A ground-state bootstrap for a spin-½ chain with XIZ, XX and XZ terms

Each site n ∈ ℤ has a spin ½, with Pauli matrices Xₙ, Yₙ, Zₙ, and

H = Σₙ [XₙZₙ₊₂ − 0.25 XₙXₙ₊₁ + XₙZₙ₊₁].

Without a trial state, bound ⟨XₙXₙ₊₁⟩ and the energy per site, e, in every translation-invariant ground state.

Bounds are rounded outwards (lower ones down, upper ones up). Widths and percentages come from the printed bounds.

A ground state is stationary and no local operator A can lower its energy, so ⟨[H, A]⟩ = 0 and ⟨A†[H, A]⟩ ≥ 0. Here

[H, Xₙ] = 2i(Xₙ₋₁Yₙ + Xₙ₋₂Yₙ),
[H, Yₙ] = 2i(−Xₙ₋₁Xₙ − 0.25Xₙ₋₁Zₙ − 0.25ZₙXₙ₊₁ + ZₙZₙ₊₁ − Xₙ₋₂Xₙ + ZₙZₙ₊₂),
[H, Zₙ] = 2i(0.25Xₙ₋₁Yₙ + 0.25YₙXₙ₊₁ − YₙZₙ₊₁ − YₙZₙ₊₂).

A semidefinite program over locally translation-invariant density matrices on four spins gives only ⟨XₙXₙ₊₁⟩ ≥ −1. Each line adds one equation, or the real part of one inequality, rescaled and with its strings translated to the origin. It was picked for its gain and brevity, from up to 12 violated ones tried at that step. Its value at the previous optimum and the program's new bound follow.
- A = 2Z₁ + iY₁Z₂ − iZ₁Y₂: ⟨10X₁X₂ − 11X₁Z₂ − Z₁X₂ − 4Z₁Z₂ − 6X₁X₃ − 14X₁Z₃ + 4Z₁Z₃ + 4X₁Z₄⟩ ≥ 8 (was −16.00), and now ⟨XₙXₙ₊₁⟩ ≥ −0.396.
- A = X₁ + 2Z₁ + iY₁Z₂: ⟨9X₁X₂ − 17X₁Z₂ − Z₁X₂ − 4Z₁Z₂ + 4X₁X₃ − 10X₁Z₃ + 4Z₁Z₃ + 4X₁Z₄⟩ ≥ 8 (was 4.59), and now ⟨XₙXₙ₊₁⟩ ≥ −0.342.
- A = 2Z₁ − X₂ + iY₁Z₂: ⟨5X₁X₂ − 16X₁Z₂ + 8Y₁Y₂ + 4Z₁X₂ − 8Z₁Z₂ − 14X₁Z₃⟩ ≥ 8 (was 7.37), and now ⟨XₙXₙ₊₁⟩ ≥ −0.327.
- A = 2Z₁ + iY₁Z₂: ⟨5X₁X₂ − 14X₁Z₂ − 8Z₁Z₂ − 12X₁Z₃⟩ ≥ 8 (was 7.82), and now ⟨XₙXₙ₊₁⟩ ≥ −0.324.

Starting afresh from ⟨XₙXₙ₊₁⟩ ≤ 1:
- A = Y₁: ⟨4X₁X₂ + X₁Z₂ + Z₁X₂ − 4Z₁Z₂ + 4X₁X₃ − 4Z₁Z₃⟩ = 0 (was 8.00), and now ⟨XₙXₙ₊₁⟩ ≤ 0.711.
- A = X₁ − 2Z₁ − iY₁Z₂: ⟨X₁X₂ − 15X₁Z₂ + Z₁X₂ − 12Z₁Z₂ − 4X₁X₃ − 18X₁Z₃ − 4Z₁Z₃ − 4X₁Z₄⟩ ≥ 8 (was −8.51), and now ⟨XₙXₙ₊₁⟩ ≤ 0.613.
- A = Z₁Y₂X₃: ⟨Z₁Z₂ − X₁Y₂Y₃X₄ + 4X₁Z₂X₃X₄ − 4Z₁Z₂X₃Z₄⟩ = 0 (was 0.75), and now ⟨XₙXₙ₊₁⟩ ≤ 0.603.
- A = 2Z₁ − iY₁X₂ + iY₁Z₂: ⟨16X₁X₂ − 17X₁Z₂ + Z₁X₂ − 20Z₁Z₂ − 8X₁X₃ − 36X₁Z₃ − 4Z₁Z₃⟩ ≥ 20 (was 18.21), and now ⟨XₙXₙ₊₁⟩ ≤ 0.597.

Starting afresh from e ≤ 1.150:
- A = X₂ − 2iX₁Y₂: ⟨2X₁X₂ + 13X₁Z₂ + 13X₁Z₃⟩ ≤ −4 (was 16.36), and now e ≤ 0.023.
- A = 2Z₁ + iY₁Z₂ − iZ₁Y₂: ⟨10X₁X₂ − 11X₁Z₂ − Z₁X₂ − 4Z₁Z₂ − 6X₁X₃ − 14X₁Z₃ + 4Z₁Z₃ + 4X₁Z₄⟩ ≥ 8 (was −10.59), and now e ≤ −0.161.
- A = 2X₂ + Z₂ − iX₁Y₂: ⟨2X₁X₂ + 17X₁Z₂ + Z₁X₂ − 4Z₁Z₂ − 3X₁X₃ + 12X₁Z₃ − 4Z₁Z₃ − 4X₁Z₄⟩ ≤ −9 (was −3.54), and now e ≤ −0.300.

The state may be averaged over complex conjugation and over the Pauli strings that commute with H, which settles many equations. With the remaining ones that fit the window (for single strings A within it), and the inequalities of all A on k adjacent spins, the bounds are as follows. Widths are those of e, relative to the estimate |e| ≈ 1.18664 from the trial state below.

spins | k | equations | ⟨XₙXₙ₊₁⟩ | e | width / |e| | time
3 | 1 | 1 | −0.667 to 0.624 | −1.317 to 0.001 | 111% | 0.07 s
4 | 2 | 2 | −0.133 to 0.569 | −1.317 to −0.587 | 62% | 0.07 s
5 | 3 | 16 | 0.178 to 0.517 | −1.203 to −0.968 | 20% | 0.4 s
6 | 3 | 57 | 0.210 to 0.509 | −1.19441 to −0.990 | 17% | 7 s

A matrix-product state of bond dimension 32 has ⟨XₙXₙ₊₁⟩ = 0.4791 and proves e ≤ −1.18664. On six spins:

conditions | ⟨XₙXₙ₊₁⟩
equations only | −1 to 0.517
equations, k = 1 | −0.617 to 0.517
equations, k = 2 | −0.021 to 0.517
equations, k = 3 | 0.210 to 0.509
e ≤ −1.18664 only | 0.383 to 0.542
equations, k = 3, e ≤ −1.18664 | 0.432 to 0.501

The interval from commutators, of width 0.299, is 1.9 times wider than the one from the trial energy, of width 0.159. On six spins positivity alone gives e ≥ −1.19656, and commutators raise that to −1.19441, closing about 22% of its gap to −1.18664. Without a trial state, the best bounds are 0.210 ≤ ⟨XₙXₙ₊₁⟩ ≤ 0.509 and −1.19441 ≤ e ≤ −0.990. They come from the first table's row for six spins. The programs' certificates are not printed.